The saturation field of the spin-1 XXZ J₁–J₂ chain with single-ion anisotropy and biquadratic exchange

Each site n ∈ ℤ has a spin Sₙ of length 1 (ħ = 1), and

H = H₀ − h Sᶻ_total, with H₀ = Σₙ [−(SˣₙSˣₙ₊₁ + SʸₙSʸₙ₊₁) − 2 SᶻₙSᶻₙ₊₁ + SˣₙSˣₙ₊₂ + SʸₙSʸₙ₊₂ + 2 SᶻₙSᶻₙ₊₂ + 0.5 (Sᶻₙ)² − 0.25 (Sₙ·Sₙ₊₁)²].

Bracket h_sat, the least h at which the polarized state is a ground state.

Bounds and percentage ranges are rounded outwards (lower ends down, upper ends up), sometimes with a tiny safety margin. Excesses come from the printed numbers.

The polarized state has ⟨H₀⟩ = −2 × 1 + 2 × 1 + 0.5 × 1 − 0.25 × 1 = 0.25 per site. A magnon (one spin lowered by a step) of momentum k costs h + T(k), with T(k) = −0.5 − 2 cos k + 2 cos 2k.

With u = cos k, h + T = h + 4u² − 2u − 2.5. This is h − 0.5 at k = 0 and h + 3.5 at k = π. Over all k, the largest root in h occurs at cos k = 1/4. Below it a magnon lowers the energy, so h_sat ≥ h₁ = 2.75, where h + T = 4(u − 0.25)².

N magnons that change H₀ by E prove h_sat ≥ −E/N. A site named twice is lowered twice. On Bloch sums of the magnon pairs S₁S₂, S₁S₄, S₁S₆ and S₁S₈ with momentum π, H₀ changes by [[−5.25, 2, 0, 0], [2, −1, 2, 0], [0, 2, −1, 2], [0, 0, 2, −1]], with lowest level at most −6.1848, so h_sat ≥ 3.0924, above h₁. Each row below limits the span from the first magnon to the last, in sites, which cramps the larger N.

N | greatest span | states | momentum | mean span | h_sat ≥ | above h₁?
2 | 48 | 49 | π | 1.6 | 3.0955 | yes
3 | 24 | 324 | 0.6π | 9.7 | 2.9726 | yes
4 | 12 | 430 | 0 | 7.9 | 3.0134 | yes
5 | 8 | 378 | 0.32π | 5.8 | 2.7005 | no
6 | 6 | 216 | π | 5.2 | 2.4688 | no

The two magnons favour S₁S₂ (78%), S₁S₄ (17%) and S₁S₆ (3.8%), with the rest spread over other configurations.

From above, H is the sum of the translates of

K = −(1/2) (Sˣ₁Sˣ₂ + Sʸ₁Sʸ₂ + Sˣ₂Sˣ₃ + Sʸ₂Sʸ₃) − Sᶻ₁Sᶻ₂ − Sᶻ₂Sᶻ₃ + Sˣ₁Sˣ₃ + Sʸ₁Sʸ₃ + 2 Sᶻ₁Sᶻ₃ + (1/6) [(Sᶻ₁)² + (Sᶻ₂)² + (Sᶻ₃)²] − (1/8) [(S₁·S₂)² + (S₂·S₃)²] − h[(1/3) (Sᶻ₁ + Sᶻ₂ + Sᶻ₃)],

whose polarized state lies below all its states with 1, 2, 3 and 4 magnons beyond h ≈ 6.50000, 4.360, 3.050 and 2.180 respectively (no larger number needs more than the highest of these), so h_sat ≤ 6.50001. Longer runs of sites, and added terms that cancel between translates, give these upper bounds:

cluster | equal shares | best terms added | excess over 3.0955 | time
S₁S₂S₃ | 6.50001 | 3.62501 | 17% | 0.05 s
S₁…S₄ | 3.849 | 3.62501 | 17% | 0.07 s
S₁…S₅ | 4.194 | 3.332 | 7.6% | 0.2 s

So 3.0955 ≤ h_sat ≤ 3.332, which exceeds h₁ by 12.5 to 21.2%. The lower bound comes from the row with N = 2 and greatest span 48, and the upper from the row S₁…S₅, by separate certificates that are not printed.

With coupling g on (Sₙ·Sₙ₊₁)², and 2, 3 and 4 magnons kept within spans of only 32, 16 and 10 sites, which can understate or hide their binding:

g | h₁ | reached at | from 2 to 4 magnons | best upper bound on S₁…S₅
−0.125 | 2.75 | cos k = 1/4 | 3.0473 (N = 2) | 3.2816
−0.375 | 2.75 | cos k = 1/4 | 3.1446 (N = 2) | 3.3816
−0.5 | 2.75 | cos k = 1/4 | 3.1944 (N = 2) | 3.4322
−0.75 | 2.75 | cos k = 1/4 | 3.2960 (N = 2) | 3.5342
−1 | 2.75 | cos k = 1/4 | 3.3999 (N = 2) | 3.6375